The Neumann gap of a polyomino of 16 squares

· A B C ·
· D E F ·
· G H · ·
I J K L M
N · O · P

With ∂ψ/∂n = 0 on the boundary of these 16 unit squares, the continuum −∇² has λ₁ = 0. Bound λ₂. Where does the comparison with a graph lose?

Bounds are rounded outwards (lower ones down, upper ones up). Widths come from the printed bounds.

Let m be the mean of ψ on a square. Over adjacent pairs, Σ(m − m′)² ≤ ∫|∇ψ|², and the variance within the squares is at most ∫|∇ψ|²/π². Adding the variances between and within them gives 1/λ₂ ≤ 1/a + 1/π², where a is the gap of the squares' graph Laplacian.

Dropping AD, CF, DG and JK leaves a tree. Join every pair of squares by its path. By Cauchy–Schwarz, 16/a is at most the largest total length of the paths through one link.

link | smaller side | sizes | each side's summed distances to it | total length
EH | ABCDEF | 6, 10 | 7, 22 | 6×10 + 10×7 + 6×22 = 262
HK | KLMOP | 5, 11 | 7, 23 | 5×11 + 11×7 + 5×23 = 247
GH | GIJN | 4, 12 | 6, 25 | 4×12 + 12×6 + 4×25 = 220
GJ | IJN | 3, 13 | 3, 37 | 3×13 + 13×3 + 3×37 = 189
KL | LMP | 3, 13 | 3, 35 | 3×13 + 13×3 + 3×35 = 183
BE | ABC | 3, 13 | 2, 34 | 3×13 + 13×2 + 3×34 = 167
IJ | IN | 2, 14 | 1, 50 | 2×14 + 14×1 + 2×50 = 142
LM | MP | 2, 14 | 1, 48 | 2×14 + 14×1 + 2×48 = 138
IN | N | 1, 15 | 0, 64 | 15 + 64 = 79
MP | P | 1, 15 | 0, 62 | 15 + 62 = 77
AB | A | 1, 15 | 0, 48 | 15 + 48 = 63
BC | C | 1, 15 | 0, 48 | 15 + 48 = 63
KO | O | 1, 15 | 0, 40 | 15 + 40 = 55
DE | D | 1, 15 | 0, 38 | 15 + 38 = 53
EF | F | 1, 15 | 0, 38 | 15 + 38 = 53

So a ≥ 8/131 and λ₂ ≥ 0.0606. The full Laplacian has the diagonal (2, 3, 2, 3, 4, 2, 3, 3, 2, 3, 4, 2, 2, 1, 1, 1). With 0.16 taken off it, the pivots are 1.84, 2.30, 1.40, 2.13, 2.46, 0.303, 1.60, −1.33, 1.84, 2.93, 4.59, 1.62, 1.22, 0.196, 0.578, 0.0019. Only H's is negative, so a > 0.16 and λ₂ ≥ 0.157. From above, try a bilinear ψ with these corner values:

  · −12 −12 −13 −13   ·
  · −10 −11 −12 −12   ·
  ·  −6  −6  −8 −12   ·
  0  −1   0   6  18  22
  0   0   5   9  20  23
  0   0   8   7  24  23

Summed from A to P, ∫|∇ψ|² = (16 + 12 + 6 + 124 + 136 + 64 + 184 + 688 + 4 + 124 + 250 + 832 + 88 + 0 + 40 + 46)/6 = 1307/3, ∫ψ² = (4564 + 5190 + 5628 + 2512 + 3148 + 4384 + 472 + 472 + 4 + 94 + 1024 + 6736 + 15544 + 0 + 1906 + 18244)/36 = 34961/18 and ∫ψ = 0. Without its mean, ψ gives λ₂ ≤ 0.225. On triangles of diameter h, Crouzeix–Raviart elements with Liu's correction, and conforming linear ones, give these lower and upper bounds:

h | edges | lower | upper | width/upper | time
1 | 109 | 0.174 | 0.227 | 23% | 10 ms
1/2 | 410 | 0.188 | 0.209 | 10% | 20 ms
1/4 | 1588 | 0.1941 | 0.2022 | 4.0% | 50 ms
1/8 | 6248 | 0.1965 | 0.1997 | 1.6% | 0.3 s (also bounding λ₃ to λ₆)

Test each step on an accurate normalized trial state, of energy 0.1980 (uncertified). Its Σ(m − m′)² is 0.161, which is 81% of that energy. Its means carry 98.5% of the norm, and their Rayleigh quotient on the graph is 0.163, against a ≈ 0.161. The largest jumps in m are 0.20 at KL, 0.17 at LM, 0.16 at HK and 0.15 at EH.